A Delsarte–Yudin test of the axes through the 2-element subsets of 11 objects as a ground state of exp(−2r²) on ℝP⁹

N = 55 undirected axes in ℝ¹⁰ act as classical particles. Two at an angle θ have the distance r = sin θ. The energy E sums exp(−2r²) over all 1485 pairs, and E₀ is its minimum. The candidate is the axes through the vectors in ℝ¹¹ with 2 entries 9 and 9 entries −2, normalized, in the hyperplane of zero sum.

Bounds are rounded outwards (lower ones down, upper ones up). Unlike other decimals, differences from a bound (also as percentages) use its printed value.

Each has squared length 198. Moving j of the positive entries, in C(2, j) C(9, j) ways, lowers the dot product by 121j, so the inner product of the unit vectors is 1 − (11/18)j. For axes these inner products are squared.

With t = cos²θ, a pair has f(t) = exp(2t − 2). The zonal polynomials of ℝP⁹ are P₁ = (10t − 1)/9, P₂ = (56t² − 24t + 1)/33, P₃ = (1344t³ − 1120t² + 210t − 5)/429, … Decimals are calculated from unrounded values, and then rounded.
t | partners n | f | P₁ | P₂ | P₃
4/81 | 36 | 0.149384 | −41/729 | −29/19683 | 45107/6908733
49/324 | 18 | 0.183135 | 83/1458 | −1609/39366 | 0.013500
So E/N = ½ Σ n f = 4.33713. The candidate's structure factors S_k = 1 + Σ n P_k are S₁ = 0, S₂ = 154/729, S₃ = 378202/255879, so it's a 1-design. Any configuration's S_k are sums of squares, and for h = Σ c_k P_k,
2E/N = 55c₀ − h(1) + Σ n (f − h) + Σ_(k≥1) c_k S_k.
A bound needs h ≤ f and c₁, c₂, … ≥ 0.

Interpolating f at its own 4/81, 4/81, 49/324, 49/324 gives Newton coefficients 0.149384, 0.298768, 0.320132, 0.220763, and h = 0.171023 + 0.385994 P₁ + 0.264536 P₂ + 0.0704669 P₃. It proves E₀/N ≥ 4.2571, and misses the candidate by (c₂S₂ + c₃S₃)/2 ≈ 0.0800.

With S₁ = 0 the 54 partners have the mean t = 1/12, so Jensen's inequality suggests a tangent there. At t = 1/12, f = 0.15988 and f′ = 0.319759, so the tangent is h = 0.165209 + 0.287784 P₁. The slack f − h = (t − 1/12)² f⁽²⁾(ξ)/2 is nonnegative, like every derivative of f. Hence E₀/N ≥ (55c₀ − h(1))/2 ≈ (55 × 0.165209 − 0.452993)/2, and
4.3167 ≤ E₀/N ≤ 4.3372.

These bounds differ by 0.0205, which is 7.2% of the 0.286 saved over random positions. Of the slack, 31.8% comes from t = 4/81 and 68.2% from t = 49/324. The candidate is not a ground state: numerical descent reaches a verified E/N ≤ 4.3256, which is below the candidate's E/N by 0.0115, or 56% of the gap. So 4.3167 ≤ E₀/N ≤ 4.3256.